Ising model on the breathing pyrochlore lattice, with J₁, J₂, J₃ and h

The infinite breathing pyrochlore lattice has sites (0,0,0), (2,2,0), (2,0,2), (0,2,2), repeated with periods (5,5,0), (5,0,5) and (0,5,5), with metric R² = x² + y² + z². Each site has a spin σ = ±1, and H = Σ J σᵢσⱼ − Σ h σᵢ, counting each pair once, with couplings labelled by symmetry class.

class | R² | example | pairs per site
1 | 8 | (0,0,0) to (2,2,0) | 3/2
2 | 18 | (−3,−3,0) to (0,0,0) | 3/2
3 | 38 | (0,0,0) to (5,−3,2) | 6

Bound the ground-state energy per site, E₀, for (J₁, J₂, J₃, h) = (−4, −1, 1, 5), (4, −1, 1, 5), (6, −1, 1, 14), (20, 2, 10, 49), (10, −5, −2, 1) and (3, 1, 2, 7).

With spatial averages M = ⟨σ⟩ and C = ⟨σᵢσⱼ⟩, the energy per site is E = (3/2)J₁C₁ + (3/2)J₂C₂ + 6J₃C₃ − hM. An inequality that holds in every state of a small cluster can be averaged over all the cluster's symmetry images. That makes it a linear constraint on these moments in any configuration, periodic or not. Below, a, b, c, … are the values on a cluster's sites, in order, and brackets give the classes of their pairs. Each step adds a constraint that the last optimum violates, and minimizes E again. The steps were picked from a wider search, with the final certificate known.

For (−4, −1, 1, 5), E = −5M − 6C₁ − (3/2)C₂ + 6C₃. Term by term, E ≥ −37/2 at the moments (M, C₁, C₂, C₃) = (1, 1, 1, −1).
On the pair a (0,0,0), b (5,−3,2) [in class 3], L₁ = ⟨(1−a)(1−b)⟩ = 1 − 2M + C₃ ≥ 0. It was −2 at the last optimum; now linear programming gives E ≥ −27/2 at (0, 1, 1, −1).
On the triangle a (−3,−3,0), b (0,0,0), c (2,0,2) [bc in class 1; ab in 2; ac in 3], ⟨(a−b+c)²⟩ = 3 − 2C₁ − 2C₂ + 2C₃ ≥ 1, as the sum is odd, so L₂ = 1 − C₁ − C₂ + C₃ ≥ 0. It was −2; now E ≥ −21/2 at (0, 1, −1, −1).
On (−5,2,−3), (0,0,0), (−3,5,2) [all pairs in class 3], (a+b+c)² ≥ 1 gives L₃ = 1 + 3C₃ ≥ 0. It was −2; now E ≥ −55/6 at (1/3, 1, −1/3, −1/3).
On the regular tetrahedron a (0,−3,−3), b (−3,0,−3), c (−3,−3,0), d (0,0,0) [all pairs in class 2], ⟨(a+b+c+d−1)²⟩ = 5 − 8M + 12C₂ ≥ 1, so L₄ = 1 − 2M + 3C₂ ≥ 0. It was −2/3; now E ≥ −17/2 at (1/2, 1, 0, 0).
The certificate is E + 17/2 = (3/2)L₁ + (9/2)L₂ + L₄ + (3/2)(1 − C₁), in which no term is negative. From above, a search of periodic cells suggests σ = −1 only at (0,0,0), (2,2,0), (2,0,2), (0,2,2), with periods (10,0,0), (0,10,0), (0,0,10) (16-site cell). Per cell 0 of 24, 12 of 24 and 48 of 96 pairs are antiparallel, which matches the optimum, so E₀ = −17/2.
Relative to the ordering energy (a uniformly random configuration’s energy minus this one’s), 17/2, the gap went 118%, 59%, 24%, 7.8%, 0, and dropping one constraint reopens it to 12% (L₁), 31% (L₂) or 7.8% (L₄). For general couplings the multipliers are (3h − 3J₂ − 12J₃)/4 on L₁, (3J₂ + 36J₃ − 3h)/4 on L₂, (3J₂ + 12J₃ − h)/4 on L₄ and (3h − 6J₁ − 3J₂ − 36J₃)/4 on (1 − C₁). Varying h alone, the proof holds for 3 ≤ h ≤ 9. Below 3 the structure is beaten by σ = −1 only where y ≡ 0 mod 2 (8-site cell), with moments (0, 1, −1/3, −1/3). Above 9 it is beaten by σ = +1 everywhere, with moments (1, 1, 1, 1).

For (4, −1, 1, 5), E = −5M + 6C₁ − (3/2)C₂ + 6C₃. With L₁ to L₄, E ≥ −67/6 at (1/3, −1, 1, −1/3).
On (0,0,0), (2,2,0) [in class 1], L₅ = ⟨(1−a)(1−b)⟩ = 1 − 2M + C₁ ≥ 0. It was −2/3; now E ≥ −19/2 at (0, −1, 1, −1/3).
On (0,0,0), (2,2,0), (2,0,2) [all pairs in class 1], (a+b+c)² ≥ 1 gives L₆ = 1 + 3C₁ ≥ 0. It was −2; now E ≥ −43/6 at (1/3, −1/3, 1, −1/3).
On the regular tetrahedron a (0,0,0), b (2,2,0), c (2,0,2), d (0,2,2) [all pairs in class 1], ⟨(a+b+c+d−1)²⟩ = 5 − 8M + 12C₁ ≥ 1, so L₇ = 1 − 2M + 3C₁ ≥ 0. It was −2/3; now E ≥ −11/2 at (1/3, −1/9, 7/9, −1/3).
The certificate is E + 11/2 = (3/2)L₂ + (3/2)L₃ + (5/2)L₇. Take σ = −1 only where y ≡ 0, 7 mod 10 (8-site cell). Per cell 8 of 12, 0 of 12 and 32 of 48 pairs are antiparallel, and the moments are (0, −1/3, 1, −1/3), so E₀ = −11/2.
Relative to the ordering energy, 11/2, the gap went 103%, 73%, 30%, 0, and dropping one constraint reopens it to 6.1% (L₂), 55% (L₃) or 30% (L₇). The simpler choice of σ = −1 only where x ≡ 0 mod 5 (4-site cell) has moments (0, −1/3, −1/3, −1/3), so the certificate's nonzero term is L₂ = 4/3, and it lies (3/2)·(4/3) = 2 above the lower bound.

For (6, −1, 1, 14), E = −14M + 9C₁ − (3/2)C₂ + 6C₃. With L₁ to L₇, E ≥ −53/6 at (1/3, −1/9, 7/9, −1/3).
On a (−3,0,−3), b (0,0,0), c (−5,5,0), d (−8,0,2), e (0,2,2) [be in 1; ab in 2; ac, ae, cd, ce in 3; ad, bc in a further class 4, with R² = 50; bd, de in a further class 6, with R² = 68], ⟨(2a−b+2c+d+e−2)²⟩ = 15 − 20M − 2C₁ − 4C₂ + 20C₃ ≥ 1, so L₈ = 7 − 10M − C₁ − 2C₂ + 10C₃ ≥ 0. It was −10/9; now E ≥ −17/2 at (1/2, 0, 1, 0).
The certificate is E + 17/2 = (21/10)L₁ + (9/10)L₂ + (17/5)L₇ + (3/10)L₈. Take σ = −1 only at (0,−3,−3), (−3,0,−3), (−3,−3,0), (0,0,0), with periods (10,0,0), (0,10,0), (0,0,10) (16-site cell). Per cell 12 of 24, 0 of 24 and 48 of 96 pairs are antiparallel, which matches the optimum, so E₀ = −17/2.
Relative to the ordering energy, 17/2, the gap went 3.9%, 0, and dropping one constraint reopens it to 22% (L₇) or 3.9% (L₈). Dropping just L₁ or L₂ costs nothing. As C₁ = −(4/5)L₁ − (1/5)L₂ + (3/10)L₇ + (1/10)L₈, any configuration within ε of E₀ has −(8/21)ε ≤ C₁ ≤ (1/3)ε.

For (20, 2, 10, 49), E = −49M + 30C₁ + 3C₂ + 60C₃. With L₁ to L₈, E ≥ −40 at (1/3, −1/9, −1/9, −1/3).
On a (−3,−3,0), b (0,0,0), c (2,2,0), d (2,0,2), e (0,2,2), f (−3,5,2), g (−5,0,5), add these lines, whose means follow the arrows:
  −(a + g) − 2(b + c + d + e + f) → −12M
  bc + bd + be + cd + ce + de → 6C₁
  ef → C₂
  ad + ae + ag + bf + cf + eg + fg → 7C₃
Over 2⁷ states the least sum is −6, so L₉ = 6 − 12M + 6C₁ + C₂ + 7C₃ ≥ 0. It was −10/9; now E ≥ −291/8 at (11/40, −3/20, 8/15, −1/3).
On the tetrahedron a (0,0,0), b (5,5,0), c (2,0,2), d (−3,2,5) [ac in 1; ad, bc, cd in 3; ab in a further class 4′, with R² = 50; bd in a further class 8, with R² = 98], ⟨(a+b+c+d−1)²⟩ = 5 − 8M + 2C₁ + 6C₃ + 2C₄′ + 2C₈ ≥ 1, so 2 − 4M + C₁ + 3C₃ + C₄′ + C₈ ≥ 0. On a (5,0,−5), b (0,−3,−3), c (−3,−3,0), d (2,2,0) [bc in 2; ab, ad, bd in 3; cd in 4′; ac in 8], ⟨(a+b−c+d−1)²⟩ = 5 − 4M − 2C₂ + 6C₃ − 2C₄′ − 2C₈ ≥ 1, so 2 − 2M − C₂ + 3C₃ − C₄′ − C₈ ≥ 0. Adding these two cancels C₄′ and C₈ and leaves L₁₀ = 4 − 6M + C₁ − C₂ + 6C₃ ≥ 0. It was −1/3; now E ≥ −145/4 at (1/4, −1/6, 1/3, −1/3).
The certificate is E + 145/4 = (91/8)L₃ + (25/8)L₇ + (27/8)L₉ + (3/8)L₁₀. Take σ = −1 only at (0,2,−8), (−3,2,−5), (0,5,−5), (−3,−3,0), (0,0,0), (2,2,0), (5,5,0), (0,−3,7), (−3,0,7), (5,2,7), (2,5,7), (2,0,12), with periods (10,0,0), (0,10,0), (5,5,20) (32-site cell). Per cell 28 of 48, 16 of 48 and 128 of 192 pairs are antiparallel, which matches the optimum, so E₀ = −145/4.
Relative to the ordering energy, 145/4, the gap went 10%, 0.34%, 0, and dropping one constraint reopens it to 57% (L₃), 3.2% (L₇), 10% (L₉) or 0.34% (L₁₀). The simpler choice of σ = −1 only where z ≡ 0, 7 mod 15 (12-site cell) has moments (1/3, 1/9, 1/9, −1/3), so the certificate's nonzero terms are L₇ = 2/3 and L₉ = 4/9, and it lies (25/8)·(2/3) + (27/8)·(4/9) = 43/12 above the lower bound.

For (10, −5, −2, 1), E = −M + 15C₁ − (15/2)C₂ − 12C₃. With L₁ to L₁₀, E ≥ −49/2 at (0, −1/3, 1, 1).
On the sites of L₂, (b+c−a)² ≥ 1 gives L₁₁ = 1 + C₁ − C₂ − C₃ ≥ 0. It was −4/3; now E ≥ −29/2 at (0, −1/3, −1/3, 1).
On (0,0,0), (2,2,0), (5,−3,2) [ab in 1; ac, bc in 3], (a+b−c)² ≥ 1 gives L₁₂ = 1 + C₁ − 2C₃ ≥ 0. It was −4/3; now E ≥ −23/2 at (0, −1/3, 1/3, 1/3).
On a (0,−3,−3), b (7,−3,0), c (0,0,0), d (2,2,0), e (5,−3,2), f (2,0,2) [be, cd, cf, df in 1; ac, ef in 2; ad, af, bf, ce, de in 3; ae, bd in 4; ab, bc in a further class 5, with R² = 58], ⟨(c+d+2f−a−b−e)²⟩ = 9 + 12C₁ − 6C₂ − 14C₃ ≥ 1, so L₁₃ = 4 + 6C₁ − 3C₂ − 7C₃ ≥ 0. It was −4/3; now E ≥ −10 at (0, −1/3, 2/3, 0).
On a (−3,0,−3), b (−3,−3,0), c (0,0,0), d (2,2,0), e (2,0,2), f (0,2,2), add:
  2(cd + ce + cf + de + df + ef) → 12C₁
  −(ac + bc) − 2ab → −4C₂
  −(af + bf) − 2(ad + be) → −6C₃
Over 2⁶ states the least sum is −6, so L₁₄ = 3 + 6C₁ − 2C₂ − 3C₃ ≥ 0. It was −1/3; now E ≥ −253/26 at (2/13, −3/13, 9/13, 1/13).
On a (0,−5,−5), b (2,−3,−5), c (5,0,−5), d (2,−5,−3), e (0,−3,−3), f (−3,0,−3), g (5,2,−3), k (5,−5,0), l (−3,−3,0), m (0,0,0), o (2,2,0), p (5,−3,2), r (2,0,2), s (0,2,2), add:
  2(f + l) − 2(a + b + d + e + m + o + r + s) → −12M
  5(bd + be + de + mo + mr + or) + 4(ab + ad + ae + ms + os + rs) + 2(cg + kp) → 58C₁
  −2em − 3(bc + dk + ef + el + fm + go + lm + pr) → −26C₂
  −(bf + bg + co + dl + dp + fo + kr + lr) − 2(af + al + bk + bm + cd + ce + dm + ek + eo + er + fs + gm + gr + ls + mp + op) → −40C₃
  2(am + es) + bl + df + fr + lo − 2(ac + ak + gs + ps) → 0, in class 4′
Over 2¹⁴ states the least sum is −36, so L₁₅ = 18 − 6M + 29C₁ − 13C₂ − 20C₃ ≥ 0. It was −2/13; now E ≥ −757/78 at (5/39, −3/13, 9/13, 1/13).
The certificate is E + 757/78 = (151/78)L₁₁ + (17/26)L₁₃ + (28/39)L₁₄ + (1/6)L₁₅. Take σ = −1 only at (2,0,−8), (2,−3,−5), (−5,0,−5), (5,0,−5), (7,2,−5), (0,−3,−3), (−3,0,−3), (2,5,−3), (5,−5,0), (−3,−3,0), (0,0,0), (−8,2,0), (7,7,0), (0,−8,2), (−3,−5,2), (0,2,2), (−3,5,2), (−5,7,2), (5,7,2), (2,10,2), (0,−5,5), (−3,2,5), (0,5,5), (2,7,5), (0,−3,7), (−3,0,7), (5,2,7), (0,0,10), with periods (10,10,10), (10,−10,10), (−10,10,10) (64-site cell). Per cell 60 of 96, 12 of 96 and 192 of 384 pairs are antiparallel, and the moments are (1/8, −1/4, 3/4, 0), so −757/78 ≤ E₀ ≤ −19/2. The gap, (17/26)·(1/4) + (1/6)·(1/4) = 8/39, comes from L₁₃ = 1/4 and L₁₅ = 1/4. The search did not close it.
Relative to the ordering energy, 19/2, the gap went 158%, 53%, 21%, 5.3%, 2.4%, 2.2%, and dropping one constraint widens it to 5.6% (L₁₁), 10% (L₁₃), 4.7% (L₁₄) or 2.4% (L₁₅). The simpler choice of σ = −1 only where y ≡ 0, 7 mod 10 (8-site cell) has moments (0, −1/3, 1, −1/3), so the certificate's nonzero terms are L₁₃ = 4/3 and L₁₅ = 2, and it lies (17/26)·(4/3) + (1/6)·2 = 47/39 above the lower bound.

For (3, 1, 2, 7), E = −7M + (9/2)C₁ + (3/2)C₂ + 12C₃. With L₁ to L₁₅, E ≥ −72/11 at (2/11, −7/33, −7/33, −1/3).
On the tetrahedron a (−3,−3,0), b (0,0,0), c (2,0,2), d (0,2,2) [bc, bd, cd in 1; ab in 2; ac, ad in 3], ⟨(a+b+c+d−1)²⟩ = 5 − 8M + 6C₁ + 2C₂ + 4C₃ ≥ 1, so L₁₆ = 2 − 4M + 3C₁ + C₂ + 2C₃ ≥ 0. It was −8/33; now E ≥ −44/7 at (2/7, −1/63, −1/7, −1/3).
On a cluster of 18 sites, optimized weights (not listed), checked on all 2¹⁸ states, give L₁₇ = 21 − 38M + 19C₁ + 8C₂ + 30C₃ ≥ 0. It was −82/63; now E ≥ −87/14 at (3/14, −4/21, 2/21, −1/3).
The certificate is E + 87/14 = (5/2)L₃ + (5/28)L₇ + (9/14)L₁₆ + (3/28)L₁₇. Take σ = −1 only where x ≡ 0 mod 5 (4-site cell). Per cell 4 of 6, 4 of 6 and 16 of 24 pairs are antiparallel, and the moments are (0, −1/3, −1/3, −1/3), so −87/14 ≤ E₀ ≤ −6. The gap, (3/28)·2 = 3/14, comes from L₁₇ = 2. The search did not close it.
Relative to the ordering energy, 6, the gap went 9.1%, 4.8%, 3.6%, and dropping one constraint widens it to 78% (L₃), 5.0% (L₁₆) or 4.8% (L₁₇). Dropping another loses only 0.068% (L₇) of that energy.

The searches whose results were kept took 3 s.